Consistent marginals for the spin-3/2 XX sawtooth chain with a field along z

Each cell n ∈ ℤ has spins aₙ and bₙ of length 3/2 (ħ = 1), and

H = Σₙ [aˣₙbˣₙ + aʸₙbʸₙ + bˣₙaˣₙ₊₁ + bʸₙaʸₙ₊₁ + aˣₙaˣₙ₊₁ + aʸₙaʸₙ₊₁ − 1.5 (aᶻₙ + bᶻₙ)].

Bound the ground-state energy per cell, e, by requiring a cluster's density matrix to look translation invariant.

Gaps and percentages come from the printed, rounded numbers, unless stated otherwise.

On the consecutive sites a₁, b₁, a₂, b₂, a₃ (written a₁…a₃), sharing each term equally among its copies gives

K = (1/2) (aˣ₁bˣ₁ + aʸ₁bʸ₁ + aˣ₂bˣ₂ + aʸ₂bʸ₂ + bˣ₁aˣ₂ + bʸ₁aʸ₂ + bˣ₂aˣ₃ + bʸ₂aʸ₃ + aˣ₁aˣ₂ + aʸ₁aʸ₂ + aˣ₂aˣ₃ + aʸ₂aʸ₃) − (1/2) (aᶻ₁ + aᶻ₂ + aᶻ₃) − (3/4) (bᶻ₁ + bᶻ₂),

whose translates add up to H. The lowest sectors of K begin at −5.328 for total Sᶻ = 7/2 (65 states), −5.43961 for 9/2 (35) and −5.432 for 11/2 (15). So e ≥ −5.4397 (bounds are verified and rounded outwards). Averaged over translations, the true state has the same reduced density matrix (marginal) on a₁b₁a₂ and a₂b₂a₃, and minimizing ⟨K⟩ under that condition raises the bound to −5.3579. To see what matters, each row below requires one more operator to have the same mean on all its copies in the cluster. Each was picked for its gain and simplicity, from up to 13 tried at that step.

operator | copies' means in the previous optimal density matrix | e ≥ | part of the full gain so far | lost if only this row is dropped (from unrounded values)
aᶻₙ | 0.73, 0.21, 0.73 | −5.3829 | 69% | 9%
(aᶻₙ)² | 0.72, 0.82, 0.72 | −5.3728 | 82% | 0.3%
(aₙ·bₙ)² | 2.52, 3.09 | −5.3680 | 88% | 2%
(bₙ·aₙ₊₁)² | 3.02, 2.54 | −5.3645 | 92% | 4%
{bₙ·aₙ, aₙ·aₙ₊₁} (anticommutator) | −2.41, −2.24 | −5.3643 | 92% | 1%
(aₙ·bₙ)³ | 4.23, 4.41 | −5.3641 | 92% | 0.7%
aᶻₙ(aᶻₙ₊₁)³ | 0.114, 0.077 | −5.3635 | 93% | 0.7%

The multipliers of these conditions add terms that cancel between translates. Rounded, they give the certificate

K′ = 0.5 (aˣ₁bˣ₁ + aʸ₁bʸ₁) + 0.5 (aˣ₂bˣ₂ + aʸ₂bʸ₂) + 0.5 (bˣ₁aˣ₂ + bʸ₁aʸ₂) + 0.5 (bˣ₂aˣ₃ + bʸ₂aʸ₃) + 0.5 (aˣ₁aˣ₂ + aʸ₁aʸ₂) + 0.5 (aˣ₂aˣ₃ + aʸ₂aʸ₃) − 0.38 aᶻ₁ − 0.82 aᶻ₂ − 0.3 aᶻ₃ − 0.75 bᶻ₁ − 0.75 bᶻ₂ − 0.02 (aᶻ₁)² + 0.06 (aᶻ₂)² − 0.04 (aᶻ₃)² − 0.02 (a₁·b₁)² + 0.02 (a₂·b₂)² + 0.02 (b₁·a₂)² − 0.02 (b₂·a₃)² + 0.04 aᶻ₁(aᶻ₂)³ − 0.04 aᶻ₂(aᶻ₃)³.

The multiplier of {bₙ·aₙ, aₙ·aₙ₊₁} rounds to zero. The multiplier of (aₙ·bₙ)³ rounds to zero. The lowest sectors of K′ begin at −5.303 for total Sᶻ = 7/2, −5.36851 for 9/2 and −5.355 for 11/2. So e ≥ −5.3686. The last row's −5.3635 uses the multipliers before rounding, and the full −5.3579 uses all the conditions, in separate certificates.

Matrix-product states of bond dimension χ give e ≤ −5.247 (χ = 2), −5.283 (χ = 4), −5.287 (χ = 8) and −5.288 (χ = 16 to 32). The best product state found has −5.062, so the correlation energy is about 0.226. The table's three lower bounds impose no condition, equal means for the terms of H, and equal marginals. The gap from the third to −5.288 is given relative to the correlation energy.

best cluster tried of each length | states | no condition | terms of H | marginals | gap | time
a₁b₁a₂ | 64 | −5.494 | −5.494 | −5.494 | 91% | 0.4 s
a₁…b₂ | 256 | −6.514 | −5.493 | −5.472 | 81% | 0.2 s
a₁…a₃ | 1024 | −5.4397 | −5.381 | −5.3579 | 31% | 2 s

Hence −5.3579 ≤ e ≤ −5.288. The lower bound comes from the marginals on a₁…a₃, by a separate certificate that is not printed. On a₁…a₃, operators outside H close 25% of the gap left at −5.381.

uncertified mean (a selection) | optimum on 5 spins | trial state
aˣₙbˣₙ + aʸₙbʸₙ | −0.159 | −0.232
bˣₙaˣₙ₊₁ + bʸₙaʸₙ₊₁ | −0.159 | −0.232
aˣₙaˣₙ₊₁ + aʸₙaʸₙ₊₁ | −2.025 | −1.823
aᶻₙ | 0.567 | 0.591
bᶻₙ | 1.443 | 1.410
(aᶻₙ)² | 0.812 | 0.865
(aₙ·bₙ)² | 2.951 | 3.022
(bₙ·aₙ₊₁)² | 2.951 | 3.022

The optimum has entropy 0.44 bits on a₁…a₃ but 1.69 on a₁b₁a₂, a drop that no translation-invariant state can have.

With coefficient g on O = aᶻₙ + bᶻₙ, equal marginals within a₁…a₃ and freshly optimized trial states with χ ≤ 16 give:

g | e ≥ | e ≤ | product state | gap | ⟨O⟩ at the optimum | in the trial state
−0.375 | −3.742 | −3.662 | −3.480 | 44% | 0.594 | 0.631
−0.75 | −4.083 | −4.028 | −3.797 | 24% | 1.322 | 1.290
−1.5 | −5.3579 | −5.288 | −5.062 | 31% | 2.010 | 2.001
−2.25 | −7.030 | −6.974 | −6.891 | 67% | 2.344 | 2.479
−3 | −9.000001 | −8.999999 | −9.000000 | too little correlation energy | 2.828 | 3.000